Casimir bounds for spins 1/2 and 1 on a polyhedron of 6 triangles, 2 quadrilaterals and 2 pentagons

Sites 1, 3, 6, 7, 8, 9 have spin s = 1; sites 2, 4, 5, 10 have spin s = 1/2. H = Σ J Sᵢ·Sⱼ over 18 bonds:
J = 4 on 4–5
J = 2 on 1–2, 1–5, 2–3, 2–8, 3–4, 4–8, 4–9, 5–6, 5–7, 6–10, 7–10, 9–10
J = 1 on 1–7, 3–8, 6–7, 7–8, 8–9
Bound E₀, the lowest of its 11,664 energies, by splitting H into solvable pieces.

Bounds are rounded outwards (lower ones down, upper ones up). Gaps, the slack and its shares come from the printed numbers.

If H is a sum of pieces, E₀ is at least the sum of their lowest eigenvalues. S(A) sums the spins on the sites A, so S(A)² = Σ s(s+1) + 2Σ Sᵢ·Sⱼ. Two such spins of sizes a and b, coupled to c (written a ⊗ b → c), have S(A)·S(B) = [c(c+1) − a(a+1) − b(b+1)]/2. Images are under (1 9)(2 10)(3 6)(4 5)(7 8).

Minimizing each bond, E₀ ≥ −12×2×(1/2)×(1 + 1) − 5×1×(1 + 1) − 4×(1/2)×(1/2 + 1) = −37. That would need S₇·S(1,5,6,8,10) = −3×2 − 2×1 = −8, below its minimum −5.

A star is a site with some of its neighbours. A linear program shares the couplings among stars:
  2 S₄·S(3,5,8,9) ≥ −2×(1/2)×(7/2 + 1) = −4.5; likewise S₅·S(1,4,6,7)
  2 S₂·S(1,3,8) ≥ −2×(1/2)×(3 + 1) = −4; likewise S₁₀·S(6,7,9)
  0.5 S₇·S(1,6,8) ≥ −0.5×1×(3 + 1) = −2; likewise S₈·S(3,7,9)
  0.5 S₇·S(1,6) ≥ −0.5×1×(2 + 1) = −1.5; likewise S₈·S(3,9)
Pairs in several pieces get their full J: 2×0.5 = 1 on 1–7, 3–8, 7–8; 2×2 = 4 on 4–5 (and pairs equivalent by symmetry). So E₀ ≥ −2×4.5 − 2×4 − 2×2 − 2×1.5 = −24. No weights do better: ⟨Sᵢ·Sⱼ⟩ = −0.5 on 1–2, 2–8, 3–4, 4–8, 5–6, 5–7, 7–10, 9–10; −1 on 1–5, 2–3, 4–9, 6–10, 7–8; −1.5 on 1–7, 3–8, 6–7, 8–9; −0.25 on 4–5 obeys all such inequalities at this energy. But it makes S(1,5,7)² = 4.75 + 2×(−1 − 1.5 − 0.5) = −1.25, below its minimum 0.75.

Adding triangles:
  0.5 S₇·S(1,5,6,8) ≥ −0.5×1×(7/2 + 1) = −2.25; likewise S₈·S(3,4,7,9)
  2 S₂·S(1,3,8) ≥ −2×(1/2)×(3 + 1) = −4; likewise S₁₀·S(6,7,9)
  1.5 S₄·S(3,5,9) ≥ −1.5×(1/2)×(5/2 + 1) = −2.625; likewise S₅·S(1,4,6)
  0.25 S(1,5,7)² ≥ 0.25×(1/2)×(3/2) = 0.1875; likewise S(4,8,9)²
  0.25 S(3,4,8)² ≥ 0.25×(1/2)×(3/2) = 0.1875; likewise S(5,6,7)²
  0.5 S₄·S(5,8) ≥ −0.5×(1/2)×(3/2 + 1) = −0.625; likewise S₅·S(4,7)
Pairs in several pieces get their full J: 1.5 + 0.5 = 2 on 1–5, 3–4; 2×0.5 = 1 on 1–7, 3–8, 7–8; 2×1.5 + 2×0.5 = 4 on 4–5; 4×0.5 = 2 on 4–8 (and pairs equivalent by symmetry). Subtract the squares' s(s+1) terms, 2×2 + 1×0.75 = 4.75. So E₀ ≥ −2×2.25 − 2×4 − 2×2.625 + 2×0.1875 + 2×0.1875 − 2×0.625 − 4.75 = −23. Bicliques such as S(1,6)·S(5,7) gain nothing.

Any state's mean energy bounds E₀ from above. A collinear state with 2, 3, 5, 7, 9 down frustrates 2–3, 4–8, 5–7, 6–10 and gives −14×1 + 4×1 = −10. In a coupled state Sᵢ acts as gᵢS(A) (projection theorem), with g = 1 at first. Joining A to B adds the energy K times the product S(A)·S(B), where K = Σ J gᵢgⱼ over the bonds between them:
  Align S(1,8) to 2: g = 1/2.
  Align S(3,5) to 3/2: g = 1/3 for s = 1/2 and 2/3 for s = 1.
  Align S(4,6) to 3/2: g = 1/3 for s = 1/2 and 2/3 for s = 1.
  Align S(7,9) to 2: g = 1/2.
  S(3,5) with S(4,6), 3/2 ⊗ 3/2 → 0: product (0 − 3.75 − 3.75)/2 = −3.75, K = 2×2×(1/3)×(2/3) + 4×(1/3)×(1/3) = 4/3, energy −5.
  S(7,9) with S₁₀, 2 ⊗ 1/2 → 3/2: product (3.75 − 6 − 0.75)/2 = −1.5, K = 2×2×(1/2) = 2, energy −3; g scales by (6 − 1.5)/3.75 = 6/5 and −1/5.
  S(1,8) with S₂, 2 ⊗ 1/2 → 3/2: product (3.75 − 6 − 0.75)/2 = −1.5, K = 2×2×(1/2) = 2, energy −3; g scales by (6 − 1.5)/3.75 = 6/5 and −1/5.
  S(1,2,8) with S(7,9,10), 3/2 ⊗ 3/2 → 0: product (0 − 3.75 − 3.75)/2 = −3.75, K = 3×1×(3/5)×(3/5) = 1.08, energy −4.05.
So E₀ ≤ −5 − 2×3 − 4.05 = −15.05, with S = 0.

method | certified E₀ | relative gap to −15.980
18 bonds | ≥ −37.000 | 132%
+ 98 stars | ≥ −24.000 | 50%
+ 6 triangles | ≥ −23.000 | 44%
+ 7 bicliques | ≥ −23.000 | 44%
+ mixtures of S(A)², S(B)², S(A)·S(B) (0.8 s) | ≥ −17.312 | 8.3%
SDP, ⟨O†O⟩ ≥ 0 for O linear in the spins (25 moments, <0.1 s) | ≥ −25.578 | 60%
SDP, O quadratic (472 moments, 0.3 s) | ≥ −16.584 | 3.8%
collinear | ≤ −10.000 | 37%
coupled | ≤ −15.050 | 5.8%
diagonalization (blocks ≤ 530, 0.2 s) | −15.981 to −15.980 | 0

Uncertified ⟨Sᵢ·Sⱼ⟩, averaged over images, in the ground state (coupled state in brackets): −0.728 (−0.750) on 1–2, −0.253 (0.000) on 1–5, −1.353 (−1.350) on 1–7, −0.081 (0.000) on 2–3, −0.645 (−0.750) on 2–8, −0.757 (−0.833) on 3–4, −0.388 (0.000) on 3–8, −0.407 (−0.417) on 4–5, 0.070 (0.000) on 4–8, −1.295 (−1.350) on 7–8. The last split's slack, −15.98 + 23 = 7.02, divides among its pieces by how far their means in that state (from unrounded correlations) exceed their minima:
piece | mean | minimum | share with images
2 S₂·S(1,3,8) | −2.91 | −4 | 31%
0.5 S₇·S(1,5,6,8) | −1.48 | −2.25 | 22%
1.5 S₄·S(3,5,9) | −2.13 | −2.625 | 14%
0.25 S(3,4,8)² | 0.65 | 0.1875 | 13%
0.5 S₄·S(5,8) | −0.17 | −0.625 | 13%
0.25 S(1,5,7)² | 0.42 | 0.1875 | 7%

Diagonalization finds S = 0 for the ground state. It puts other total spins, led by 1, above −15.915, so at least 0.065 higher.